Bounds on the spin states of a tetrahedral d⁴ complex

The cluster has eight orbitals and 10 electrons, with model parameters in eV:
- ion A: orbitals xz, yz, xy, z² and x²−y² at ε = −12.4, with xz, yz and xy raised by 1; U = 6, J = 0.8
- ligand L: orbitals xz, yz and xy at ε = 0; no interaction
Each atom has Σ εᵢnᵢ + U Σ nᵢ↑nᵢ↓, plus Kanamori's (U − 5J/2)nᵢnⱼ − 2J Sᵢ·Sⱼ + J(c†ᵢ↑c†ᵢ↓cⱼ↓cⱼ↑ + h.c.) for each pair of its orbitals. The hopping −t Σσ (c†ᵢσ cⱼσ + h.c.) has t = 1 for A(xz)–L(xz), A(yz)–L(yz) and A(xy)–L(xy). Ligand orbitals are named after the d orbitals whose symmetry they share.

E(S) is this finite model's lowest energy with total spin S, measured from −26 eV, the rounded minimum without hopping. Which spin is lowest, and how much of the Hilbert space does a proof need?

Bounds are rounded outwards (lower ones down, upper ones up, after a tiny safety margin that can shift even round values). Differences and percentages come from the printed numbers.

Write n(s) for an atom with n electrons and spin s. The atomic multiplets used below are
- A: 4(2) at −26; 4(1) at −23.4 and −21.8; 4(0) at −22.460 and −20.281; 5(5/2) at −23; 5(3/2) at −19.481, −19, −17.4 and −16.919; 5(1/2) at −17.685, −17.081 and −15.287; 6(1) at −9.2
- L: 0 for any filling

Sort the states of spin S into classes by the multiplet on each atom. If a state's parts have lengths xₖ, then ⟨H⟩ ≥ Σ fₖxₖ² − 2Σ τₖₗxₖxₗ, where fₖ is class k's atomic energy and τₖₗ, for l < k, is the norm of the hopping between two classes. So this comparison matrix's lowest eigenvalue bounds E(S) from below. H also conserves the parity of the electron count in each of {A(xz), L(xz)}, {A(yz), L(yz)}, {A(xy), L(xy)}, A(z²) and A(x²−y²), so each parity sector can have its own matrix, and E(S) is at least the least of their bounds. Numerically a lowest state lies in (even, even, even, even, even) for S = 0, (odd, even, even, odd, even) for S = 1 and (even, odd, odd, odd, odd) for S = 2. There the matrix has 34 classes for S = 0, 29 classes for S = 1 and 12 classes for S = 2, of which the table lists the main ones.

class | A L | f | τ to earlier rows, S = 0 | τ to earlier rows, S = 1 | τ to earlier rows, S = 2 | x² at the bound, S = 2 | true weight
1 | 4(2) 6(0) | 0 | no such state | no such state | – | 0.863 | 0.868
2 | 4(1) 6(0) | 2.6 | no such state | – | no such state | – | –
3 | 5(5/2) 5(1/2) | 3 | no such state | no such state | 1.10 to 1 | 0.090 | 0.089
4 | 4(0) 6(0) | 3.54 | – | no such state | no such state | – | –
5 | 4(1) 6(0) | 4.2 | no such state | – | no such state | – | –
6 | 4(0) 6(0) | 5.719 | – | no such state | no such state | – | –
7 | 5(3/2) 5(1/2) | 6.519 | no such state | 1.58 to 2, 0.382 to 5 | no such state | – | –
8 | 5(3/2) 5(1/2) | 7 | no such state | no such state | 1.34 to 1 | 0.031 | 0.029
9 | 5(1/2) 5(1/2) | 8.315 | 2.36 to 4, 0.431 to 6 | no such state | no such state | – | –
10 | 5(3/2) 5(1/2) | 8.6 | no such state | no such state | 1.00 to 1 | 0.012 | 0.011
11 | 5(1/2) 5(1/2) | 8.919 | no such state | 1.37 to 2, 0.427 to 5 | no such state | – | –
12 | 5(3/2) 5(1/2) | 9.081 | no such state | 0.146 to 2, 1.09 to 5 | no such state | – | –
13 | 5(1/2) 5(1/2) | 10.713 | no such state | 0.608 to 2 | no such state | – | –
14 | 6(1) 4(1) | 16.8 | 2.33 to 9 | no such state | no such state | – | –
the rest | … | … | … | … | … | 0.004 | 0.003

With their entries unrounded, the whole matrices' lowest eigenvalues are at least 2.4398, 1.6244 and −0.7266. Next, keep all states below a cut in f. Alone they give an upper bound. Keeping their coupling to the rest, whose own block is replaced by floors from its comparison matrix, gives a lower bound. For S = 2 the cuts keep 3, 5, 8, 80 and 125 of 420 states. The last row is a verified diagonalization, and the others took 18 s in all.

method | E(0) | E(1) | E(2)
classes by charge alone | ≥ 2.388 | ≥ 1.465 | ≥ −1.085
classes by multiplet | ≥ 2.439 | ≥ 1.591 | ≥ −0.733
classes by multiplet and parity | ≥ 2.439 | ≥ 1.624 | ≥ −0.727
cut at 1 eV | ≥ 2.439 | ≥ 1.624 | [−0.727, 0.001]
cut at 3 eV | ≥ 2.439 | [1.624, 2.601] | [−0.727, 0.001]
cut at 6 eV | [2.439, 3.541] | [1.624, 2.601] | [−0.727, −0.357]
cut at 10 eV | [2.439, 2.570] | [1.638, 1.803] | [−0.716, −0.669]
cut at 16 eV | [2.454, 2.565] | [1.687, 1.746] | [−0.712, −0.702]
all states | [2.4621, 2.4622] | [1.6927, 1.6928] | [−0.7102, −0.7101]

For S = 2 the multiplet bound in the sector shown misses the last row's upper end by 0.0165 eV, or 2.3% of |E(2)|, which measures the gain from hopping. Making the true state's couplings between classes all negative changes nothing, so the slack comes from its parts not attaining the norms and floors. The ground state is a quintet, as the same diagonalization puts the spins not shown at or above 2.83 eV, and the triplet is 2402.8 to 2403.0 meV higher. Given its upper bound, the rows down to classes by charge alone already exclude the other spins shown.

With every hopping scaled, the bound by multiplet and parity and a Lanczos vector give these brackets.

factor | E(0) | E(1) | E(2) | width/|E(2)|
0.25 | [3.46751, 3.46763] | [2.53850, 2.53886] | [−0.04812, −0.04802] | 0.21%
0.5 | [3.2528, 3.2545] | [2.3543, 2.3596] | [−0.1900, −0.1886] | 0.74%
1.5 | [1.179, 1.290] | [0.440, 0.704] | [−1.547, −1.481] | 4.5%
2 | [−0.517, −0.161] | [−1.138, −0.521] | [−2.598, −2.437] | 6.6%